The mixture A₂B in a three-dimensional trap, with Coulomb forces

Two bosons A of mass 4 and one particle B of mass 1 move in ℝ³, each with p²/2m + ½mx² (ħ = ω = 1). A pair at distance r has V = 0.25/r for AA and V = 0.25/r for AB. E is the ground-state energy.

Bounds, including those on the pairs' levels, are rounded outwards (lower ones down, upper ones up). The gap and its percentage come from the printed numbers.

The total mass is 8 + 1 = 9. Post's identity makes H − 3/2 a sum of pair terms ½wp² + ½kr² + V, with k = mm′/9 and w = (m + m′)²/(9mm′). Bazley's projection certifies their levels.
pair | number | k | w | √(wk) | first order | level ≥
AA | 1 | 16/9 | 4/9 | 0.88889 | 1.3333 + 0.3989 | 1.7120
AB | 2 | 4/9 | 25/36 | 0.55556 | 0.8333 + 0.2523 | 1.0727
So E ≥ 1.5 + 1.7120 + 2 × 1.0727 = 5.3574.

The internal kinetic energy of A₂ can be reshared, since any normalized mix of pᵢ − P/N, pⱼ − P′/N′ and two species' relative momentum is conjugate to r, with P and P′ their total momenta. A share s from N bosons of total mass M gives like pairs w = 4s/M, and n unlike pairs √w = Σ√(s(N − 1)²/Mn) + √((M + M′)²/9MM′n). A gives 0.89 (was 8/9) to AA and 0.11 (was 1/9) to AB (0.27 s to optimize).
pair | w, rounded down | √(wk) | first order | level ≥
AA | 0.89 × 1/2 ≥ 0.44500 | 0.88944 | 1.3342 + 0.3988 | 1.7127
AB | [√(0.11 × 1/16) + √(9/16)]² ≥ 0.69374 | 0.55527 | 0.8329 + 0.2524 | 1.0723
Now E ≥ 1.5 + 1.7127 + 2 × 1.0723 = 5.3573.

From above take exp(−½Σar²), with a = 1.5 for AA and 0.39 for AB. A pair has ⟨r²⟩ = (3/2)R and ⟨1/r⟩ = 2/√(πR), where R is its resistance in a network of conductances a. Modes within A have stiffness 2 × 1.5 + 1 × 0.39 = 3.39. Energies are rounded up.
pair | R | (3/4)a(1/m + 1/m′) | (3/4)kR | ⟨V⟩ | all such pairs
AA | 2/3.39 ≈ 0.58997 | 0.56250 | 0.78663 | 0.36727 | 1.71640
AB | (1/2)/3.39 + 1/0.7800 ≈ 1.42954 | 0.36563 | 0.47652 | 0.23594 | 2.15618
With the centre of mass, E ≤ 5.3726.

So 5.3574 ≤ E ≤ 5.3726. The gap 0.0152 is 1.8% of the trial state's Σ|⟨V⟩| = 0.839, and resharing left a wider one, 0.0153, with its rounded shares and levels. Gaussians of the unrounded widths overshoot the reshared levels by totals of 0.0069 for AA and 0.0083 for AB, leaving 0.0001 for the trial state's extra kinetic energy and rounding.

Scaling every V gives:
V for AB | A's share to AB | Post | reshared | upper
0.05/r | 0.11 | 4.678 | 4.678 | 4.680
1/r | 0.11 | 7.520 | 7.520 | 7.696